A band-filling lower bound for the infinite-U Hubbard model on the square-hexagon-dodecagon lattice at n = 1/4

Spin-½ electrons move on an infinite two-dimensional lattice with sites A, B, C, D, E, F, G, L, M, O, Q and R in each cell, and the operators c are projected so that no site is doubly occupied. Each cell's bonds, with the far end's cell offset in brackets, are of three types:
  α: A–B, C–D, E–F, G–L, M–O, Q–R
  β: A–R, B–C, D–E, F–G, L–M, O–Q
  γ: A–F(1,0), R–G(1,0), B–M(0,1), C–L(0,1), O–E(1,−1), Q–D(1,−1)
Each site has three bonds.

  H = −Σ_bonds t T_ij,

with T_ij = Σ_σ (c†_iσ c_jσ + h.c.) and n_i = n_i↑ + n_i↓. Here t = 1. There are n = 1/4 electrons per site, or 3 per cell, and e is the ground-state energy per site. How well does Pauli's principle for the projected operators bound e?

Bounds are rounded outwards (lower ones down, upper ones up), and a tiny safety margin can shift even round values. Gaps come from the printed numbers.

All sites are equivalent, so a ground state averaged over lattice symmetries and spin rotations has ⟨n_iσ⟩ = 1/8. The projected operators obey {c_iσ, c†_jσ} = δ_ij (1 − n_i,−σ), so a level ε of the hopping matrix holds at most 7/8 of an electron of each spin. For any μ,
  e ≥ 0.25μ + 2 avg f(ε), with f = min(0, τ) and τ = (7/8)(ε − μ),
where avg is the mean over the levels.

At wave vector k the levels solve ε¹² − 18ε¹⁰ + 111ε⁸ − (280 + 12 cos k₁ + 12 cos k₂ + 12 cos(k₁ − k₂))ε⁶ + (267 + 60 cos k₁ + 60 cos k₂ + 60 cos(k₁ − k₂))ε⁴ − (102 + 60 cos k₁ + 60 cos k₂ + 8 cos(k₁ + k₂) + 60 cos(k₁ − k₂) + 8 cos(2k₁ − k₂) + 8 cos(k₁ − 2k₂))ε² + 15 + 16 cos k₁ + 16 cos k₂ + 2 cos 2k₁ + 4 cos(k₁ + k₂) + 16 cos(k₁ − k₂) + 2 cos 2k₂ + 4 cos(2k₁ − k₂) + 4 cos(k₁ − 2k₂) + 2 cos(2k₁ − 2k₂) = 0. Let w sum the products of t over the walks of j steps from A to each site. By j:
    1: 1 on B, R, F(1,0). Σw² = 3.
    2: 3 on A; 2 on G(1,0); 1 on C, Q, M(0,1), E(1,0). Σw² = 17.
    3: 6 on R, F(1,0); 5 on B; 2 on L(0,1), O(0,1), L(1,0); 1 on D, O, D(1,−1), D(1,0). Σw² = 113.
    4: 17 on A; 14 on G(1,0); 9 on M(0,1), E(1,0); 8 on C, Q; 3 on Q(0,1), C(1,−1); 2 on G(0,1), E(1,−1), M(1,0); 1 on Q(−1,1), E, M, C(1,0). Σw² = 809.
    5: 40 on F(1,0); 39 on R; 34 on B; 21 on O(0,1); 19 on L(0,1), L(1,0); 13 on D(1,−1), D(1,0); 11 on O; 10 on D; 5 on B(1,−1); 3 on R(−1,1), R(0,1); 2 on O(−1,1), F(0,1), F(1,−1), O(1,0); 1 on B(0,−1), F, L, B(1,0), L(1,1). Σw² = 6063.
    6: 113 on A; 98 on G(1,0); 74 on M(0,1), E(1,0); 63 on C, Q; 37 on Q(0,1), C(1,−1); 26 on E(1,−1), M(1,0); 24 on G(0,1); 15 on Q(−1,1), C(1,0); 13 on E, M; 5 on A(−1,1), A(1,−1); 4 on G(1,1); 3 on A(0,−1), A(0,1); 2 on 8 sites; 1 on A(−1,0), A(1,0). Σw² = 46835.
The moment M_j = avg ε^j is (−1)^j w at the start, and M_2j = Σw². So M_2 = 3, M_4 = 17, M_6 = 113 and M_8 = 809, and odd ones vanish.

A site's |t| add up to 3, so x = ε/3 lies in [−1, 1], and any polynomial p(x) ≤ f there gives a bound. It suffices that p ≤ 0 and p ≤ τ, which exact root isolation confirms. The mean of x^j is M_j/3^j.
  μ = −3: τ = 0.875ε + 2.625, p = −0.001, and −0.75 + 2(−0.001) gives e ≥ −0.7520.
  μ = −2.1: τ = 0.875ε + 1.8375, p = −0.451x⁴ + 0.442x³ + 0.038x² − 0.072x − 0.013, and −0.525 + 2(−0.013 + 0.038 × 1/3 − 0.451 × 17/81) gives e ≥ −0.7150.
  μ = −2.3: τ = 0.875ε + 2.0125, p = −0.412x⁶ + 0.534x⁵ + 0.053x⁴ − 0.217x³ + 0.015x² + 0.019x − 0.005, and −0.575 + 2(−0.005 + 0.015 × 1/3 + 0.053 × 17/81 − 0.412 × 113/729) gives e ≥ −0.6805.
For the last, with each entry rounded from its exact value:
ε | τ | f | p
−3 | −0.613 | −0.613 | −0.685
−2.25 | 0.044 | 0 | −0.103
−1.5 | 0.700 | 0 | −0.003
−0.75 | 1.356 | 0 | −0.006
0 | 2.013 | 0 | −0.005
0.75 | 2.669 | 0 | −0.002
1.5 | 3.325 | 0 | −0.005
2.25 | 3.981 | 0 | −0.004
3 | 4.638 | 0 | −0.013

Upper bounds come from trial states. Uncorrelated sites, filled at random, have energy 0. A Fermi sea with one fixed spin direction on each site (a net spin of 0.12 per site) gives e ≤ −0.5767. Separate strips holding 17/18 of the bonds, in matrix-product states of bond dimension 120, give e ≤ −0.5746. A gap is the distance from a lower bound to −0.5767, relative to the energy 0.5767 gained over the uncorrelated sites.

Higher degrees use longer walks:
highest degree allowed | μ | lower bound | gap | seconds
2 | −3 | −0.7520 | 30% | 0.1
4 | −2.1 | −0.7150 | 24% | <0.1
6 | −2.3 | −0.6805 | 18% | <0.1
8 | −2.36 | −0.6739 | 17% | 0.1
12 | −2.17 | −0.6625 | 15% | 0.1
16 | −2.15 | −0.6570 | 14% | 0.2
24 | −2.12 | −0.6540 | 13% | 0.4

Without the projection, the degree-24 bound on the free band is −0.6689, a gap of 16%.

Anderson's bound instead spreads one cell of H − μN over equivalent terms of an operator h on the sites A00 B00 C00 L01 M01 O01, numbered from 1, and takes its lowest level over all particle numbers. Sites are named by position, so B10 is site B of cell (1,0). The best weights, at μ = −1.96, round to
  h = −6(T_12 + T_56)/2 − 6(T_23 + T_45)/2 − 4.51 T_25 − 1.49 T_34 + 3.58(n_1 + n_6)/2 + 14.55(n_2 + n_5)/2 + 5.39(n_3 + n_4)/2.
With 0, 1, 2, … electrons the lowest levels are about 0.00, −2.172, −2.175, −0.40, 2.88, 10.00, 23.52. The proved minimum gives e ≥ [−2.1755 − 1.96 × 3]/12 ≥ −0.6713. A separate certificate, not shown, has less rounded coefficients, and its own minimum over all particle numbers gives −0.6712.
Below, n varies, and new upper bounds are from mean-field states.
n | no projection | degree 24 | cluster | upper bound
1/8 | −0.3572 | −0.3560 | −0.3751 | −0.3331
1/4 | −0.6689 | −0.6540 | −0.6712 | −0.5767
1/2 | −1.1539 | −0.9896 | −0.9001 | −0.7414
3/4 | −1.3845 | −0.8867 | −0.6552 | −0.5767
7/8 | −1.4596 | −0.5957 | −0.3751 | −0.3331
The cluster beats the degree-24 bound at n = 1/2, 3/4 and 7/8.

Result: −0.6540 ≤ e ≤ −0.5767, a gap of 13%. The lower bound comes from band filling at degree 24, by a separate certificate that is not shown.